Stark shift of 2-chlorophenol at 50 kV/cm

Treat 2-chlorophenol (SMILES Oc1ccccc1Cl), with the dihedral C(also bonded to C and Cl)–C–O–H near 0°, as a rigid rotor with principal axes a, b and c, ignoring nuclear spin and any torsion or inversion (whose tunnelling can average away a component of a real dipole). Its calculated dipole (B3LYP/def2-SVPD) is 0.67 D along the a axis and 0.75 D along the b axis. With no angular momentum about the field, a state is a function of the field's direction n = (x, y, z) in the frame (a, b, c). In GHz, with its rounded rotational constants, a coupling of 0.5034 per D·kV/cm and L = −i n×∇ on the unit sphere,

H = 2.98 L_x² + 1.53 L_y² + 1.01 L_z² − 16.9x − 18.9y.

Bound its lowest eigenvalue E, and how well 50 kV/cm orients the dipole. All claims are about this model, not about experiment.

Bounds, including derived ones and any figure marked "at least", are rounded outwards (lower ones down, upper ones up), and the field term's minimum is rounded down. Gaps and percentages come from the printed bounds.

The field term alone gives E ≥ −25.3539. To use the kinetic energy, take Barta's bound E ≥ min Hψ/ψ with ψ = exp(k·n). The linear part of this local energy is (2.54k_x − 16.9)x + (3.99k_y − 18.9)y, when k_z = 0, and the rest is −2.98(n×k)_x² − 1.53(n×k)_y² − 1.01(n×k)_z². Cancelling the linear part, with k ≈ (6.65, 4.74, 0), proves E ≥ −135, worse than before. The better choice k = (1.6, 1.5, 0) has

Hψ/ψ ≈ −12.836x − 12.915y − 2.273x² + 4.848xy − 2.586y² − 10.622z².

Add 10.63(x² + y² + z² − 1), which is zero, and complete the squares:

8.357(x + 0.29y − 0.7679)² + 7.341(y − 0.626)² + 0.0082z² − 18.436.

Done in exact fractions, this gives E ≥ −18.44.

From above, k = (2, 1.9, 0) has |⟨n⟩| = coth 2|k| − 1/(2|k|) = 0.8187824, with |k| = 2.758623, and energy (0.8187824/2.758623)(1.27·2² + 1.995·1.9² − 16.9·2 − 18.9·1.9). Hence E ≤ −17.045.

For a convergent ladder, keep the spherical harmonics up to J, and within the rest replace the field term by its minimum, about −25.3539. That lowers H and leaves only shell J + 1 coupled; higher shells lie above 1.01(J + 2)(J + 3) − 25.3539. At J = 0 the coupled levels solve E = −16.9²/[3(−22.81 − E)] − 18.9²/[3(−21.36 − E)], the rest of shell 1 lies at −20.84, and the bound is the least of all these.

J | lower | Ritz (upper) | gap/|E| | time
0 | −30 | 0 | 175% | 5 ms
1 | −25 | −13 | 70% | 6 ms
2 | −19.5 | −16.3 | 19% | 5 ms
3 | −17.30 | −17.04 | 1.5% | 6 ms
4 | −17.142 | −17.128 | 0.082% | 7 ms
5 | −17.13542 | −17.13492 | 0.0029% | 8 ms
6 | −17.135238 | −17.135224 | 8.2×10⁻⁵% | 10 ms
7 | −17.135234 | −17.135233 | 5.8×10⁻⁶% | 10 ms

So the exponentials miss E by 7.6% from below and 0.53% from above, and the ladder passes them at J = 3 and J = 4. Second-order perturbation theory, −(16.9²/2.54 + 18.9²/3.99)/3 = −67.3, is too low by at least 50. Harmonic libration about the field, with quanta 7.156 and 10.88, gives half their sum less 25.3539, or −16.34, too high by at least 0.79. Taken alone, the dipole along a gives [−11.012, −11.011] and the dipole along b gives [−11.357, −11.356]; their sum is too low by at least 5.2.

E is concave in the field, and its slope against the relative field is −√(16.9² + 18.9²)⟨cos⟩, for the angle between dipole and field. At 49.5 and 50.5 kV/cm it is at least −16.92716 and −17.34354, against at most −17.13523 midway. So (−16.92716 + 17.13523)/0.01 ≤ √(16.9² + 18.9²)⟨cos⟩ ≤ (−17.13523 + 17.34354)/0.01, and for 2-chlorophenol ⟨cos⟩ lies in [0.82066, 0.82161]. The last Ritz state has ⟨n⟩ = (0.592, 0.572, 0), uncertified, for a dipole along (0.667, 0.745, 0). The next eigenvalue of this H, 2.54 above E without a field, lies in [−9.325644, −9.325637] by the last row's matrices, which is 7.80958 to 7.80960 above it.

Gaps and ratios use the printed bounds unless stated. Intermediate decimals and uncertified values are each rounded from full precision, but the libration estimate uses the printed ones. The comparisons with E use the table's best bounds, which are tighter than the worked exponentials'.